Weighted cluster bounds for the infinite-U Hubbard model on the sawtooth chain at n = 1/3

Spin-½ electrons move on an infinite one-dimensional lattice with sites A and B in each cell, and the operators c are projected so that no site is doubly occupied. Each cell's bonds, with the far end's cell offset in brackets, are of two types:
  α (base): A–A(1), with t = −1
  β (teeth): A–B, B–A(1), with t = −2
Coordination numbers are 4 for A, and 2 for B.

  H = −Σ_bonds t T_ij,

with T_ij = Σ_σ (c†_iσ c_jσ + h.c.) and n_i = n_i↑ + n_i↓. There are n = 1/3 electrons per site, or 2/3 per cell, and e is the ground-state energy per site. How well do clusters of 2 to 10 sites bound e from below?

Bounds are rounded outwards (lower ones down, upper ones up), and levels are rounded down unless marked “about”; a tiny safety margin can shift even round values. Unless stated otherwise, gaps and percentages come from the printed numbers.

Single bonds. Sharing each site's terms equally among its bonds writes H − μ Σ n_i, with μ = −5.5, as a sum of two-site operators h.
  α, 1 per cell (1 = A, 2 = A): h = T_12 + 1.375(n_1 + n_2). With N = 0 to 2 electrons the lowest levels are 0, 0.375 and 2.75.
  β, 2 per cell (1 = A, 2 = B): h = 2 T_12 + 1.375 n_1 + 2.75 n_2. The levels are 0, 2.0625 − 0.0625√1145 ≥ −0.0524 and 4.125.
A cell has ⟨Σ n_i⟩ = 2/3, so e ≥ [0 + 2 × (−0.0524) − 5.5 × 2/3]/2 ≥ −1.8858.

Upper bounds come from trial states. Uncorrelated sites, filled at random, have energy 0. A Fermi sea with one fixed spin direction on each site (a net spin of 0.17 per site) gives e ≤ −0.98255. Matrix-product states of bond dimension 16 and 40 give e ≤ −0.98251 and −0.98255, the last with Sᶻ = 1/3 per cell. A gap is the distance from a lower bound to −0.98255, relative to the energy 0.98255 gained over the uncorrelated sites.

Anderson's clusters. Averaging a ground state over the lattice's symmetries keeps its energy and gives equivalent terms equal means. So if a cluster operator h has the same total coefficient, for each type of term, as one cell of H − μ Σ n_i, then 2e − (2/3)μ = ⟨h⟩, which is at least the lowest level λ of h over all sectors of particle number and Sᶻ. Each bound has its own best μ, and a cluster's means refer to a mixture of the lowest states of h with the right density. The table gives the lower bound on e when each total is shared equally, and when the shares are optimized. Sites are named by position, so B1 is site B of cell 1.
row | sites | shape | bonds | largest sector | equal weights | optimized | gap | seconds
(a) | A0 B0 A1 | triangle | 1α 2β | 6 | −1.04104 | −1.04104 | 6.0% | <0.1
(b) | A0 B0 A1 B1 | triangle, one dangling site | 1α 3β | 12 | −1.15780 | −1.00594 | 2.4% | <0.1
(c) | A0 B0 A1 B1 A2 | two triangles | 2α 4β | 30 | −1.03053 | −1.00001 | 1.8% | <0.1
(d) | A0 B0 A1 B1 A2 B2 | two triangles, one dangling site | 2α 5β | 90 | −1.12582 | −1.00001 | 1.8% | 0.1
(e) | A0 B0 A1 B1 A2 B2 A3 | three triangles | 3α 6β | 210 | −1.04000 | −0.99280 | 1.0% | 0.2
(f) | A0 B0 A1 B1 A2 B2 A3 B3 | three triangles, one dangling site | 3α 7β | 560 | −1.07518 | −0.99055 | 0.81% | 0.6
(g) | A0 B0 A1 B1 A2 B2 A3 B3 A4 | four triangles | 4α 8β | 1680 | −1.04844 | −0.99032 | 0.79% | 0.9
(h) | A0 B0 A1 B1 A2 B2 A3 B3 A4 B4 | four triangles, one dangling site | 4α 9β | 4200 | −1.05344 | −0.98791 | 0.55% | 18
With equal weights (b), (d), (e), (f), (g) and (h) each lose to some smaller cluster. Optimized, (b) with 4 sites beats every equal-weight row.

Number the sites as listed, from 1. Row (b) has bonds α 13, β 12 23 34. Its optimized weights, at μ = −2.62, round to
  h = T_13 + 1.75 T_12 + 1.93 T_23 + 0.32 T_34 + 1.11 n_1 + 1.51 n_3 + 2.54 n_2 + 0.08 n_4.
With 0, 1, 2, … electrons the lowest levels are about 0.00, −0.264, −0.267, 0.19, 5.24. The proved minimum gives e ≥ [−0.26734 − 2.62 × 2/3]/2 ≥ −1.00701. A separate certificate, not shown, has less rounded coefficients, and its own minimum over all particle numbers gives −1.00594.

Row (c) has bonds α 13 35, β 12 23 34 45. Its optimized weights, at μ = −2.7, round to
  h = (T_13 + T_35)/2 + 1.8(T_12 + T_45)/2 + 2.2(T_23 + T_34)/2 + 1.2(n_1 + n_5)/2 + 1.5 n_3 + 2.7(n_2 + n_4)/2.
The levels are about 0.00, −0.200, −0.200, 0.01, 1.96, 5.40. The proved minimum gives e ≥ [−0.20001 − 2.7 × 2/3]/2 ≥ −1.00001.

Row (g) has bonds α 13 35 57 79, β 12 23 34 45 56 67 78 89. In its certificate, at μ = −2.65, h is the sum over rows of the coefficient times the average of the operators.
operators | equal share | mean at equal shares (uncertified) | optimized coefficient, rounded
T_ij on α bonds, total 1:
  T_13, T_79 | 1/2 | 0.24 | 0.32
  T_35, T_57 | 1/2 | −0.13 | 0.68
T_ij on β bonds, total 4:
  T_12, T_89 | 1/4 | −0.21 | 0.51
  T_23, T_78 | 1/4 | −0.80 | 0.67
  T_34, T_67 | 1/4 | −0.52 | 1.34
  T_45, T_56 | 1/4 | −0.63 | 1.48
n_i on A, total 2.65:
  n_1, n_9 | 2/5 | 0.04 | 0.34
  n_3, n_7 | 2/5 | 0.49 | 1.34
  n_5 | 1/5 | 0.57 | 0.97
n_i on B, total 2.65:
  n_2, n_8 | 1/2 | 0.33 | 0.81
  n_4, n_6 | 1/2 | 0.35 | 1.84
The levels are about 0.00, −0.164, −0.214, −0.214, −0.188, −0.07, 0.59, 1.37, 2.91, 5.30. The proved minimum gives e ≥ [−0.21408 − 2.65 × 2/3]/2 ≥ −0.99038. A separate certificate with less rounded coefficients gives −0.99032. Equal weights let ⟨T_12⟩ exceed ⟨T_23⟩ by 0.59, and the optimum brings both to about −0.56.

Reweighting (g) gains 0.05812, or 88% of its gap at equal weights. By the unrounded bounds of separate runs, reweighting only n_i gives 92% of that gain and only T_ij gives 80%.

The gap 0.00777 of (g) splits among the terms of H by the difference of their uncertified means:
term | coefficient per site | mean in the bound | in the best trial state | part of the gap
T_ij on α bonds | 0.5 | 0.24087 | 0.20554 | −0.01767
T_ij on β bonds | 2 | −0.55537 | −0.54266 | 0.02542
These approximate parts add up to 0.00775.

Result: −0.98791 ≤ e ≤ −0.98255, a gap of 0.55%. The lower bound comes from row (h), by a separate certificate that is not shown.